Is there a gap in a four-state chain with the moves 01 ↔ 10, 03 ↔ 30 and 12 ↔ 21?

Each site of an infinite chain has the states |0⟩, |1⟩, |2⟩, |3⟩, and H = Σhᵢ, where hᵢ acts on 2 consecutive sites as P₁ + P₂ + P₃ + P₄, with orthogonal projectors on
P₁: |01⟩ − |10⟩
P₂: |03⟩ − 3|30⟩
P₃: 2|12⟩ − |21⟩
P₄: |33⟩
Bound Δ, the infimum of the positive spectrum over all finite defects and domain walls between zero-energy states.

Lower bounds on the levels εₘ are rounded down.

The moves conserve the counts N(1), N(2) and N(3). Up to period 3, the repeating patterns on which no term acts are 0, 1, 2, 02, 13, 23, 002, 022, 113 and 223.

On 3 sites, h₁+h₂ splits the strings on which it acts into connected classes:
001 010 100 (and 1 more with this spectrum): [[1,−1,0], [−1,2,−1], [0,−1,1]]/2, eigenvalues 0, 1/2, 3/2
003 030 300: [[1,−3,0], [−3,10,−3], [0,−3,9]]/10, eigenvalues 0, 7/10, 13/10
012 021 102: [[13,−4,−5], [−4,2,0], [−5,0,5]]/10, characteristic polynomial x(5x² − 10x + 3), eigenvalues 0, (5 − √10)/5, (5 + √10)/5
013 103 130: [[5,−5,0], [−5,6,−3], [0,−3,9]]/10, characteristic polynomial x(20x² − 40x + 19), eigenvalues 0, (10 − √5)/10, (10 + √5)/10
031 301 310: [[1,−3,0], [−3,14,−5], [0,−5,5]]/10, characteristic polynomial x(20x² − 40x + 11), eigenvalues 0, (10 − 3√5)/10, (10 + 3√5)/10
032 302 (and 3 more with this spectrum): [[1,−3], [−3,9]]/10, eigenvalues 0, 1
033 303 330: [[11,−3,0], [−3,10,−3], [0,−3,19]]/10, eigenvalues 7/10, 13/10, 2
112 121 211 (and 1 more with this spectrum): [[4,−2,0], [−2,5,−2], [0,−2,1]]/5, eigenvalues 0, 3/5, 7/5
120 201 210: [[8,0,−4], [0,5,−5], [−4,−5,7]]/10, characteristic polynomial x(10x² − 20x + 9), eigenvalues 0, (10 − √10)/10, (10 + √10)/10
133 (and 3 more with this spectrum): 1
333: 2

Lower bounds. Let εₘ be the least nonzero level of m consecutive terms with open ends. Terms more than 1 apart commute, so their products are ≥ 0, and ‖h‖ ≤ 1. Squaring the block and adding its translates, as Knabe did, then gives Δ ≥ (mεₘ − 1)/(m − 1), which no length below makes positive. A semidefinite program also looks for a γ for which H² − γH splits into positive m-term pieces and positive distant products, so Δ ≥ γ.
m | largest matrix | εₘ ≥ | in the class of | unknowns in the program | γ | seconds
2 | 3 | 0.3291 | 031 | 4 | none | 0.04
3 | 6 | 0.1633 | 0311 | 42 | none | 0.1
4 | 10 | 0.0992 | 03111 | 330 | none | 0.5
5 | 20 | 0.0676 | 031111 | – | not run | 0.5

Upper bounds. H maps a finite defect in such patterns only to other shapes and positions of it, and any positive level among these is at least Δ (z is the Bloch phase per step, tried at ±1). A search of hundreds of defects for low levels gave these examples:
- …000 3 000… only hops, in steps of 1. On it 10H = 10 − 3z − 3z⁻¹. At z = 1 this is 2/5.
- …111 2 111… only hops, in steps of 1. On it 5H = 5 − 2z − 2z⁻¹. At z = 1 this is 1/5.
- …000 1 000… only hops, in steps of 1. On it 2H = 2 − z − z⁻¹. Its rank is 0 at z = 1 but 1 at z = −1. So a band rises continuously from zero, as about 0.50 times the squared change in wave number.

Hence Δ = 0, and no block of any length could give a positive bound.